Do the charges −1, −1 and 3/2 bind at masses 1, 2/3 and 1?

In the 3D continuum (ħ = 1), three particles with masses 1, 2/3 and 1 and charges −1, −1 and 3/2 have
H = p₁²/2 + 3p₂²/4 + p₃²/2 + 1/r₁₂ − 3/(2r₁₃) − 3/(2r₂₃).
E is the bottom of the spectrum at zero total momentum, with no exchange symmetry imposed.

Final and intermediate bounds are rounded outwards (lower ones down, upper ones up), with their coefficients rounded in the safe direction. Percentages come from the printed numbers.

1. The threshold. The atom 13 has reduced mass 1/2 and energy −9/16 and the atom 23 has reduced mass 0.4 and energy −0.45, so binding means E < −9/16. Far away, particle 2 feels −1/(2r), which guarantees some binding but not how much.

2. One exponential. Any state's mean energy bounds E from above. Put r₁₂ = x + y, r₁₃ = x + z, r₂₃ = y + z, with volume r₁₂r₁₃r₂₃ dx dy dz. For the weight exp(−αx − βy − γz), let Π = αβγ. In units of 1/Π³, the overlap (the integral of 1) is 2(α + β + γ)(αβ + αγ + βγ) − 4Π, and the integral of 1/r₁₂ is 2α²β² + (α + β + γ)Π. By parts, ψ = e^(−F) has ⟨p²⟩ = ⟨∇²F⟩/2. Between two exponentials with exponents a, b and a′, b′ at a particle, its p² gives (a + b)(a′ + b′) − (ab′ + a′b)(1 − cos θ), with θ the angle there, and the integral of 1 − cos θ₁ is 4α²(β + γ). Take ψ = exp(−5r₁₃/2 − 3r₂₃/2).
ψ² has (α, β, γ) = (5, 3, 8), Π = 120 and overlap 2·16·79 − 4·120 = 2048. 1/r₁₂ gives 2·15² + 1920 = 2370, 1/r₁₃ gives 2·40² + 1920 = 5120 and 1/r₂₃ gives 2·24² + 1920 = 3072.
Then p₁² gives (5/2)·5120 = 12800, p₂² gives (3/2)·3072 = 4608 and p₃² gives (5/2)·5120 + (3/2)·3072 = 17408. The kinetic energy is (1/2)·12800 + (3/4)·4608 + (1/2)·17408 = 18560 and the net attraction is −2370 + (3/2)·5120 + (3/2)·3072 = 9918.
Multiplying the exponents by λ gives ⟨H⟩ ≤ 9.0625λ² − 4.84277λ. At λ ≈ 0.2672, E ≤ −4.84277²/(4·9.0625) ≤ −0.64696. That is 15.0% below −9/16.

3. Two exponentials. Take ψ = φ + χ, with φ = exp(r₁₂ − 6r₁₃ − 8r₂₃) and χ = exp(−r₁₂ − 9r₁₃ − 2r₂₃).
φ² has (α, β, γ) = (10, 14, 28), Π = 3920 and overlap 2·52·812 − 4·3920 = 68768. 1/r₁₂ gives 2·140² + 203840 = 243040, 1/r₁₃ gives 2·280² + 203840 = 360640 and 1/r₂₃ gives 2·392² + 203840 = 511168.
Then p₁² gives −243040 + 6·360640 = 1920800, p₂² gives −243040 + 8·511168 = 3846304 and p₃² gives 6·360640 + 8·511168 = 6253184. The kinetic energy is (1/2)·1920800 + (3/4)·3846304 + (1/2)·6253184 = 6971720 and the net attraction is −243040 + (3/2)·360640 + (3/2)·511168 = 1064672.
φχ has (α, β, γ) = (15, 10, 25), Π = 3750 and overlap 2·50·775 − 4·3750 = 62500. 1/r₁₂ gives 2·150² + 187500 = 232500, 1/r₁₃ gives 2·375² + 187500 = 468750 and 1/r₂₃ gives 2·250² + 187500 = 312500. The three 1 − cos θ give 31500, 16000 and 62500.
Then p₁² gives 50·62500 + 3·31500 = 3219500, p₂² gives 21·62500 − 6·16000 = 1216500 and p₃² gives 154·62500 − 84·62500 = 4375000. The kinetic energy is (1/2)·3219500 + (3/4)·1216500 + (1/2)·4375000 = 4709625 and the net attraction is −232500 + (3/2)·468750 + (3/2)·312500 = 939375.
χ² has (α, β, γ) = (20, 6, 22), Π = 2640 and overlap 2·48·692 − 4·2640 = 55872. 1/r₁₂ gives 2·120² + 126720 = 155520, 1/r₁₃ gives 2·440² + 126720 = 513920 and 1/r₂₃ gives 2·132² + 126720 = 161568.
Then p₁² gives 155520 + 9·513920 = 4780800, p₂² gives 155520 + 2·161568 = 478656 and p₃² gives 9·513920 + 2·161568 = 4948416. The kinetic energy is (1/2)·4780800 + (3/4)·478656 + (1/2)·4948416 = 5223600 and the net attraction is −155520 + (3/2)·513920 + (3/2)·161568 = 857712.
Relative to φ², the other two have the weights 2·(392/375)³ ≈ 2.2845170 and (49/33)³ ≈ 3.2737569. The sums are about 394461.7 for the norm, 34831730 for the kinetic energy and 6018631 for the attraction.
Multiplying the exponents by λ gives ⟨H⟩ ≤ 88.3020λ² − 15.2578λ. At λ ≈ 0.08640, E ≤ −15.2578²/(4·88.3020) ≤ −0.65910.

Result: E ≤ −0.65910. The system is bound by at least 0.65910 − 9/16 = 0.0966, or about 17.2% of the atom's binding energy. A large basis gives −0.66813 (uncertified), so the proof finds about 91% of the binding.
Step 3's state has ⟨1/r₁₂⟩ ≤ 0.282, ⟨1/r₁₃⟩ ≈ 0.682 and ⟨1/r₂₃⟩ ≈ 0.384. So it stays below −9/16 while the coefficient of 1/r₁₂ is under 1 + 0.0966/0.282 ≥ 1.34.

Second case. Three particles with masses 1, 2/3 and 1 and charges −1, −0.95 and 3/2 have
H = p₁²/2 + 3p₂²/4 + p₃²/2 + 0.95/r₁₂ − 3/(2r₁₃) − 1.425/r₂₃.

1. The threshold. The atom 13 has reduced mass 1/2 and energy −9/16 and the atom 23 has reduced mass 0.4 and energy −0.406125, so binding means E < −9/16. Far away, particle 2 feels −0.475/r, which guarantees some binding but not how much.

2. One exponential. Take ψ = exp(−r₁₃ − r₂₃/2).
ψ² has (α, β, γ) = (2, 1, 3), Π = 6 and overlap 2·6·11 − 4·6 = 108. 1/r₁₂ gives 2·2² + 36 = 44, 1/r₁₃ gives 2·6² + 36 = 108 and 1/r₂₃ gives 2·3² + 36 = 54.
Then p₁² gives 108, p₂² gives (1/2)·54 = 27 and p₃² gives 108 + (1/2)·54 = 135. The kinetic energy is (1/2)·108 + (3/4)·27 + (1/2)·135 = 567/4 and the net attraction is −0.95·44 + (3/2)·108 + 1.425·54 = 197.15.
Multiplying the exponents by λ gives ⟨H⟩ ≤ 1.3125λ² − 1.82546λ. At λ ≈ 0.6954, E ≤ −1.82546²/(4·1.3125) ≤ −0.63472. That is 12.8% below −9/16.

3. Two exponentials. Take ψ = φ + 0.8χ, with φ = exp(−r₁₂ − 9r₁₃ − 2r₂₃) and χ = exp(r₁₂ − 6r₁₃ − 8r₂₃).
φ² has (α, β, γ) = (20, 6, 22), Π = 2640 and overlap 2·48·692 − 4·2640 = 55872. 1/r₁₂ gives 2·120² + 126720 = 155520, 1/r₁₃ gives 2·440² + 126720 = 513920 and 1/r₂₃ gives 2·132² + 126720 = 161568.
Then p₁² gives 155520 + 9·513920 = 4780800, p₂² gives 155520 + 2·161568 = 478656 and p₃² gives 9·513920 + 2·161568 = 4948416. The kinetic energy is (1/2)·4780800 + (3/4)·478656 + (1/2)·4948416 = 5223600 and the net attraction is −0.95·155520 + (3/2)·513920 + 1.425·161568 = 853370.4.
φχ has (α, β, γ) = (15, 10, 25), Π = 3750 and overlap 2·50·775 − 4·3750 = 62500. 1/r₁₂ gives 2·150² + 187500 = 232500, 1/r₁₃ gives 2·375² + 187500 = 468750 and 1/r₂₃ gives 2·250² + 187500 = 312500. The three 1 − cos θ give 31500, 16000 and 62500.
Then p₁² gives 50·62500 + 3·31500 = 3219500, p₂² gives 21·62500 − 6·16000 = 1216500 and p₃² gives 154·62500 − 84·62500 = 4375000. The kinetic energy is (1/2)·3219500 + (3/4)·1216500 + (1/2)·4375000 = 4709625 and the net attraction is −0.95·232500 + (3/2)·468750 + 1.425·312500 = 1855125/2.
χ² has (α, β, γ) = (10, 14, 28), Π = 3920 and overlap 2·52·812 − 4·3920 = 68768. 1/r₁₂ gives 2·140² + 203840 = 243040, 1/r₁₃ gives 2·280² + 203840 = 360640 and 1/r₂₃ gives 2·392² + 203840 = 511168.
Then p₁² gives −243040 + 6·360640 = 1920800, p₂² gives −243040 + 8·511168 = 3846304 and p₃² gives 6·360640 + 8·511168 = 6253184. The kinetic energy is (1/2)·1920800 + (3/4)·3846304 + (1/2)·6253184 = 6971720 and the net attraction is −0.95·243040 + (3/2)·360640 + 1.425·511168 = 1038486.4.
Relative to φ², the other two have the weights 1.6·(88/125)³ ≈ 0.5582619 and 0.64·(33/49)³ ≈ 0.1954941. The sums are about 104207 for the norm, 9215730 for the kinetic energy and 1574210 for the attraction.
Multiplying the exponents by λ gives ⟨H⟩ ≤ 88.4368λ² − 15.1065λ. At λ ≈ 0.08541, E ≤ −15.1065²/(4·88.4368) ≤ −0.64511.

Result: E ≤ −0.64511. The system is bound by at least 0.64511 − 9/16 = 0.08261, or about 14.7% of the atom's binding energy. A large basis gives −0.65265 (uncertified), so the proof finds about 92% of the binding.
Step 3's state has ⟨1/r₁₂⟩ ≤ 0.273, ⟨1/r₁₃⟩ ≈ 0.693 and ⟨1/r₂₃⟩ ≈ 0.357. So it stays below −9/16 while the coefficient of 1/r₁₂ is under 0.95 + 0.08261/0.273 ≥ 1.25.